Closed-form bounds for a benzenoid C₃₄H₂₀ hydrocarbon of eight rings in the Hubbard model

The molecule is C₃₄H₂₀, with the SMILES c1ccc2cc3c(ccc4cc5cc6ccc7c8ccccc8ccc7c6cc5cc43)cc2c1. Its 34 carbons, numbered in that order, have one π orbital each, and the 41 bonds are 1–2–…–31, 32–33–34, 1–34, 4–33, 6–31, 7–32, 10–31, 12–29, 14–27, 17–26 and 18–23. The Hamiltonian is H = −t Σ hᵢⱼ + U Σ nᵢ↑nᵢ↓, where hᵢⱼ = Σσ (c†ᵢσ cⱼσ + h.c.) hops along a bond. Here t = 1 and U = 3, so energies are in units of t.

We bracket E₀, the lowest energy of this finite lattice model with 34 π electrons, from the bond graph and its spectrum. Working figures are rounded, while bounds come from interval arithmetic.

Bounds are rounded outwards (lower ones down, upper ones up), and working figures to the nearest. Gaps and percentages come from the printed bounds.

The graph is bipartite, with the 17 atoms 1, 3, 5, 7, 9, 11, 13, 15, 17, 19, 21, 23, 25, 27, 29, 31 and 33 on one sublattice and 17 on the other, so by Lieb's theorem the ground state has spin 0. Its adjacency matrix A has no zero eigenvalues, and the eigenvalues are ±x, where y = x² solves y¹⁷ − 41y¹⁶ + 758y¹⁵ − … − 1296 = 0. So x = 2.5573, 2.4660, 2.2809, 2.0919, 1.8422, 1.5878, 1.5449, 1.4784, 1.3435, 1.2952, 1.1599, 1.0697, 0.9318, 0.8363, 0.6571, 0.4743 and 0.3416. Dropping the repulsion gives E₀ ≥ −2Σx ≥ −47.918.

At half filling the repulsion equals 1.5Σ(nᵢ − 1)². Give each atom all of its repulsion and half of each hop. Its d neighbours act as one orbital with hopping √d/2, so that star's lowest energy is 0.75 − √(0.5625 + d). With 20 of degree 2 and 14 of degree 3, E₀ ≥ −20×0.8508 − 14×1.1375 = −32.9410.

Langer and Mattis's bound splits H − 25.5 by spin, into two copies of Tσ + 0.75Σsᵢ(nᵢσ − ½), where Tσ is one spin's hopping and sᵢ = 2nᵢ,−σ − 1 = ±1 is conserved. With s the diagonal matrix of those signs, each is at least −½tr√(A² + 0.5625 − 0.75(As + sA)). Changing sign on one sublattice reverses only the last term, so by concavity it can be dropped:
E₀ ≥ 25.5 − tr√(A² + 0.5625) ≈ 25.5 − 2(2.6650 + 2.5775 + 2.4010 + 2.2223 + 1.9890 + 1.7560 + 1.7173 + 1.6578 + 1.5387 + 1.4967 + 1.3813 + 1.3064 + 1.1961 + 1.1233 + 0.9971 + 0.8874 + 0.8241) = −29.9740, and the certified bound is E₀ ≥ −29.975.

For upper bounds, let the two spins fill the negative levels of −A with opposite staggered potentials ±Δ. At Δ = 0.8, with ω = √(x² + Δ²), each eigenvalue ±x contributes −x²/ω to the hopping energy and Δ/ω to the total staggered moment.

x | eigenvalues | ω | x²/ω | Δ/ω
2.5573 | 2 | 2.6795 | 2.4407 | 0.2986
2.4660 | 2 | 2.5925 | 2.3457 | 0.3086
2.2809 | 2 | 2.4171 | 2.1524 | 0.3310
2.0919 | 2 | 2.2397 | 1.9539 | 0.3572
1.8422 | 2 | 2.0084 | 1.6898 | 0.3983
1.5878 | 2 | 1.7780 | 1.4179 | 0.4499
1.5449 | 2 | 1.7397 | 1.3719 | 0.4598
1.4784 | 2 | 1.6810 | 1.3002 | 0.4759
1.3435 | 2 | 1.5636 | 1.1544 | 0.5116
1.2952 | 2 | 1.5223 | 1.1020 | 0.5255
1.1599 | 2 | 1.4090 | 0.9548 | 0.5678
1.0697 | 2 | 1.3358 | 0.8566 | 0.5989
0.9318 | 2 | 1.2281 | 0.7070 | 0.6514
0.8363 | 2 | 1.1573 | 0.6043 | 0.6913
0.6571 | 2 | 1.0353 | 0.4171 | 0.7727
0.4743 | 2 | 0.9300 | 0.2419 | 0.8602
0.3416 | 2 | 0.8699 | 0.1341 | 0.9196

The hopping energy is −41.6894, and the moment per atom is m = 0.53990. Each atom's double occupancy is (1 − mᵢ²)/4, and uneven moments only lower the total, so this spin-density wave's repulsion is at most 25.5(1 − m²) ≈ 18.0670, and E₀ ≤ −23.622. A self-consistent unrestricted determinant reaches −23.702, with |n↑ − n↓| = 0.63 (11, 13, 32), 0.62 (5, 28, 30), 0.60 (8, 9, 15, 24), 0.59 (3, 16, 22, 25, 34), 0.58 (19), 0.57 (1, 2, 20), 0.56 (21), 0.48 (6, 17, 26, 27, 31), 0.47 (7, 10, 12, 14, 18, 29) and 0.46 (4, 23, 33) on the atoms in brackets.

The free determinant Φ can also be mixed with Σ(nᵢ↑ − ½)(nᵢ↓ − ½)Φ. Φ's bond orders pᵢⱼ = (sign A)ᵢⱼ run from 0.434 on 6–31 to 0.790 on 8–9. Before rounding, they have Σp⁴ = 5.6632 over all pairs and Σp³ = 8.7793 over bonds. By Wick's theorem the new state has norm² v = (34 + 2×5.6632)/16 = 2.8329, and lies (47.9176 + 2×8.7793)/(4v) = 5.7782 above Φ. This two-state mixture has about −22.4176 + 2.8891 − √(2.8891² + 9v), and gives E₀ ≤ −25.345.

A product of singlets puts the six-electron ground state on the hexagons {1, 2, 3, 4, 33, 34}, {10, 11, 12, 29, 30, 31}, {14, 15, 16, 17, 26, 27} and {18, 19, 20, 21, 22, 23} (at most −4.4333 each) and the two-electron one on 5–6, 7–32, 8–9 and 24–25 (1.5 − √6.25 = −1.0000 each), and leaves one electron on each of atoms 13 and 28. The other 13 bonds average to zero, so E₀ ≤ −21.733.

With the two-state mixture, −29.975 ≤ E₀ ≤ −25.345, a gap of 18% of that state's binding energy from separate atoms. The ground state is also a trial state at any other U′, with energy E₀ + (U′ − 3)D, where D = Σ⟨nᵢ↑nᵢ↓⟩. Langer and Mattis's bound is −43.921 at U′ = 0.5 and −17.962 at U′ = 7.5, so (−17.962 + 25.345)/4.5 ≤ D ≤ (−25.345 + 43.921)/2.5. The mean double occupancy D/34 therefore lies between 0.048 and 0.219.